Cutting an acyclic C₁₃H₁₅ cation into fragments: lower bounds in the Hubbard model

The neutral parent is C₁₃H₁₅, with the SMILES [CH2]C(=C)C=CC=CC=CC(=C)C=C. Its 13 carbons, numbered in that order, have one π orbital each, and the 12 bonds are 1–2–3, 4–5–…–11, 12–13, 2–4 and 10–12. The Hamiltonian is H = −t Σ hᵢⱼ + U Σ nᵢ↑nᵢ↓, where hᵢⱼ = Σσ (c†ᵢσ cⱼσ + h.c.) hops along a bond. Here t = 1 and U = 6, so energies are in units of t.

We bound E₀, the lowest energy of this finite lattice model with 12 π electrons, using interacting pieces of at most five atoms.

Bounds are rounded outwards (lower ones down, upper ones up, after a tiny safety margin that can shift even round values). Gaps and percentages come from the printed numbers.

From above, the best determinant found, with Sᶻ = 1, gives −4.814 and a matrix-product state of bond dimension 200 gives E₀ ≤ −6.453, with a hopping energy of −10.1. For a lower bound, put xᵢ = nᵢ − 1 and qᵢ = xᵢ²/2. Since Σxᵢ = −1, the on-site terms equal 6Σqᵢ − 3, and any multiple μ(Σxᵢ + 1) can be subtracted. If H is cut into pieces, E₀ is at least the sum of their lowest eigenvalues, each taken over all electron numbers N and spins S (Anderson's bound).

Start with the bonds. Each term is shared equally among those of the 12 pieces that contain it. Here μ = −3. Like pieces share a row.

piece | how many | N, S | energy ≥
−h₁₂ + 6q₁ + 2q₂ + 3x₁ + x₂ | 3 | 1, 1/2 | −1.001
−h₂₄ + 2q₂ + 3q₄ + x₂ + (3/2)x₄ | 3 | 2, 0 | −1.125
−h₄₅ + 3(q₄ + q₅) + (3/2)(x₄ + x₅) | 5 | 1, 1/2 or 2, 0 | −1.001
−h₁₂,₁₃ + 3q₁₂ + 6q₁₃ + (3/2)x₁₂ + 3x₁₃ | 1 | 1, 1/2 | −1.001

So E₀ ≥ −3×1.001 − 3×1.125 − 5×1.001 − 1.001 = −12.384. The pieces' ground states disagree: ⟨q₂⟩ is 0.122 in {2, 4} but 0.250 in {2, 3} (the symmetry-averaged trial state has 0.095). Moving a little of a term to the piece where it contributes the higher energy raises the sum.

The next table tunes the shares, then adds a free-electron piece that spans the whole graph (its minimum is −Σ|one-electron levels|), and then lets overlapping pieces trade terms Sᵢ·Sⱼ, xᵢxⱼ and longer hops that cancel in the sum. Each entry has its own tuned μ. A piece that lies inside a larger one is dropped.

pieces | how many | atoms in each | equal | tuned | free piece | trades | gap/hopping energy | seconds
bonds | 12 | 2 | −12.249 | −12.142 | −11.056 | −11.056 | 46% | 2.0
stars (an atom and its neighbours) | 9 | 3–4 | −8.121 | −7.553 | −7.553 | −7.548 | 11% | 3.9
connected triples | 13 | 3 | −8.724 | −8.146 | −8.146 | −8.142 | 17% | 3.6
connected sets of four | 13 | 4 | −8.240 | −7.219 | −7.219 | −7.139 | 6.8% | 10
bonds with all their neighbours | 8 | 4–5 | −7.822 | −6.971 | −6.971 | −6.943 | 4.9% | 11

For the bonds with all their neighbours, the three steps remove 62%, 0% and 2% of the equal shares' gap.

Here is a whole certificate on the bonds with all their neighbours, with the shares from the column “tuned” rounded. Here μ = −1.85, which leaves a constant of −1.15. Two pieces are left with no terms. A piece's slack is its mean in the trial state less its bound.

piece | copies | N, S | energy ≥ | slack
−(h₁₂ + h₂₃ + h₂₄) − 0.4h₄₅ + 6(q₁ + q₂ + q₃) + 4.3q₄ + 1.25q₅ + 1.85(x₁ + x₂ + x₃) + 1.3x₄ + 0.45x₅ | 1 | 4, 1 | −1.462 | 0.080
−0.6h₄₅ − h₅₆ − 0.55h₆₇ + 1.7q₄ + 4.75q₅ + 4.8q₆ + 1.6q₇ + 0.55(x₄ + x₇) + 1.4x₅ + 1.45x₆ | 1 | 4, 0 | −1.158 | 0.152
−0.45h₆₇ − 0.85h₇₈ − 0.65h₈₉ + 1.2q₆ + 4.05q₇ + 4.5q₈ + 1.8q₉ + 0.4x₆ + 1.2x₇ + 1.4x₈ + 0.6x₉ | 1 | 4, 0 | −1.074 | 0.138
−0.15h₇₈ − 0.2h₈₉ − 0.1h₉,₁₀ + 0.35q₇ + 1.05q₈ + q₉ + 0.2q₁₀ + 0.1(x₇ + x₁₀) + 0.3(x₈ + x₉) | 1 | 3, 1/2 | −0.259 | 0.053
−0.15h₈₉ − 0.3h₉,₁₀ − 0.25h₁₀,₁₁ − 0.1h₁₀,₁₂ + 0.45q₈ + 1.4(q₉ + q₁₁) + 1.35q₁₀ + 0.25q₁₂ + 0.15x₈ + 0.45(x₉ + x₁₁) + 0.4x₁₀ + 0.05x₁₂ | 1 | 4, 0 | −0.390 | 0.047
−0.6h₉,₁₀ − 0.75h₁₀,₁₁ − 0.9h₁₀,₁₂ − h₁₂,₁₃ + 1.8q₉ + 4.45q₁₀ + 4.6q₁₁ + 5.75q₁₂ + 6q₁₃ + 0.5x₉ + 1.35x₁₀ + 1.4x₁₁ + 1.8x₁₂ + 1.85x₁₃ | 1 | 4, 0 | −1.507 | 0.077

So E₀ ≥ −1.15 − 1.462 − 1.158 − 1.074 − 0.259 − 0.390 − 1.507 = −7.000. The slacks add up to 0.547, which is this certificate's gap, and 28% of that lies in the piece on {4, 5, 6, 7}. The best entry in the table of all the cuts gives −6.943 ≤ E₀ ≤ −6.453.